A particle in a convex heptagon

The vertices are A(0, 0), B(9, 0), C(10, 2), D(10, 3), E(9, 8), F(7, 9) and G(0, 3). Bound the lowest eigenvalue λ of the continuum −∇² with hard walls.

Bounds are rounded outwards (lower ones down, upper ones up), and mean energies are rounded up. Gaps and errors come from the printed bounds.

Each side has a linear function d that vanishes on it, and a point's distance from it is d/|∇d|.

side | function | length | value at (6, 4) | length/distance
AB | d₁ = y | 9 | 4 | 9/4
BC | d₂ = y + 18 − 2x | √5 | 10 | 1/2
CD | d₃ = 10 − x | 1 | 4 | 1/4
DE | d₄ = 53 − 5x − y | √26 | 19 | 26/19
EF | d₅ = 25 − x − 2y | √5 | 11 | 5/11
FG | d₆ = 6x + 21 − 7y | √85 | 29 | 85/29
GA | d₇ = x | 3 | 6 | 1/2

The area is S = 63.5, the perimeter P = 31.791, and the last column adds up to Q = 8.2540. As 41d₁ + 6d₄ + 5d₆ = 423, the inradius is R ≤ 423/(41 + 6√26 + 5√85) ≤ 3.595. With j = 2.4048255… the first zero of J₀, the classical inequalities for convex regions give:

name | inequality | bound
Hersch | λ ≥ (π/2R)² | 0.1909
Makai | λ ≥ (πP/4S)² | 0.1546
Faber–Krahn | λ ≥ πj²/S | 0.2861
Pólya–Szegő | λ ≤ j²Q/2S | 0.3759
Pólya | λ ≤ (πP/2S)² | 0.6185

Next, |∇ψ|² = (3/8)(∂xψ − ∂yψ)² + (1/16)(∂xψ + 3∂yψ)² + (1/16)(3∂xψ + ∂yψ)². The longest chords in these directions are (75/13)×(1, −1) (between B and (42/13, 75/13)), 3×(1, 3) (between F and (4, 0)) and (53/16)×(3, 1) (between A and (159/16, 53/16)). On a chord t×v, the squared derivative along v costs at least π²/t², so λ ≥ π²(169/15000 + 1/144 + 16/2809) ≥ 0.2359.

Barta's bound is the infimum of −∇²φ/φ for a positive φ. With φ = d₁^0.9 d₂^0.2 d₃^0.1 d₄^0.7 d₅^0.5 d₆^0.8 d₇^0.3 that ratio is

0.09/d₁² + 0.8/d₂² + 0.09/d₃² + 5.46/d₄² + 1.25/d₅² + 13.6/d₆² + 0.21/d₇² − 0.36/(d₁d₂) + 1.26/(d₁d₄) + 1.8/(d₁d₅) + 10.08/(d₁d₆) − 0.08/(d₂d₃) − 2.52/(d₂d₄) + 6.08/(d₂d₆) + 0.24/(d₂d₇) − 0.7/(d₃d₄) − 0.1/(d₃d₅) + 0.96/(d₃d₆) + 0.06/(d₃d₇) − 4.9/(d₄d₅) + 25.76/(d₄d₆) + 2.1/(d₄d₇) − 6.4/(d₅d₆) + 0.3/(d₅d₇) − 2.88/(d₆d₇).

Exact Bernstein coefficients on 13 triangles show it to be at least 0.215. At (6.7, 3.9), where d = (3.9, 8.5, 3.3, 15.6, 10.5, 33.9, 6.7), it is 0.2164. This bound is below Faber–Krahn's.

Crouzeix–Raviart elements prove λ₂ ≥ 0.689, so Temple's bound is mean − variance/(0.689 − mean). The trial states are d₁d₂d₃d₄d₅d₆d₇ times a polynomial. The mean energy and variance below belong to the polynomial that is best for Temple, and Rayleigh's upper bound has its own.

degree | terms | mean | variance | Temple | Rayleigh | gap/Rayleigh | time
0 | 1 | 0.4596 | 0.07017 | 0.1537 | 0.4596 | 67% | 6 ms
1 | 3 | 0.40303 | 0.04022 | 0.2623 | 0.3949 | 34% | 10 ms
2 | 6 | 0.40221 | 0.0301 | 0.2972 | 0.3662 | 19% | 10 ms
4 | 15 | 0.4192 | 0.02967 | 0.3092 | 0.3483 | 11% | 20 ms
6 | 28 | 0.4236 | 0.0292 | 0.3135 | 0.3416 | 8.2% | 30 ms
8 | 45 | 0.4267 | 0.02881 | 0.3168 | 0.3388 | 6.5% | 50 ms

Lehmann–Goerisch with 851 quintic finite-element functions gives 0.3362227 ≤ λ ≤ 0.3362230. Measured from the latter, Temple's error at degree 8 is about 7.5 times Rayleigh's. At D, with 168.7°, ψ grows as r^1.07, but these polynomials as r².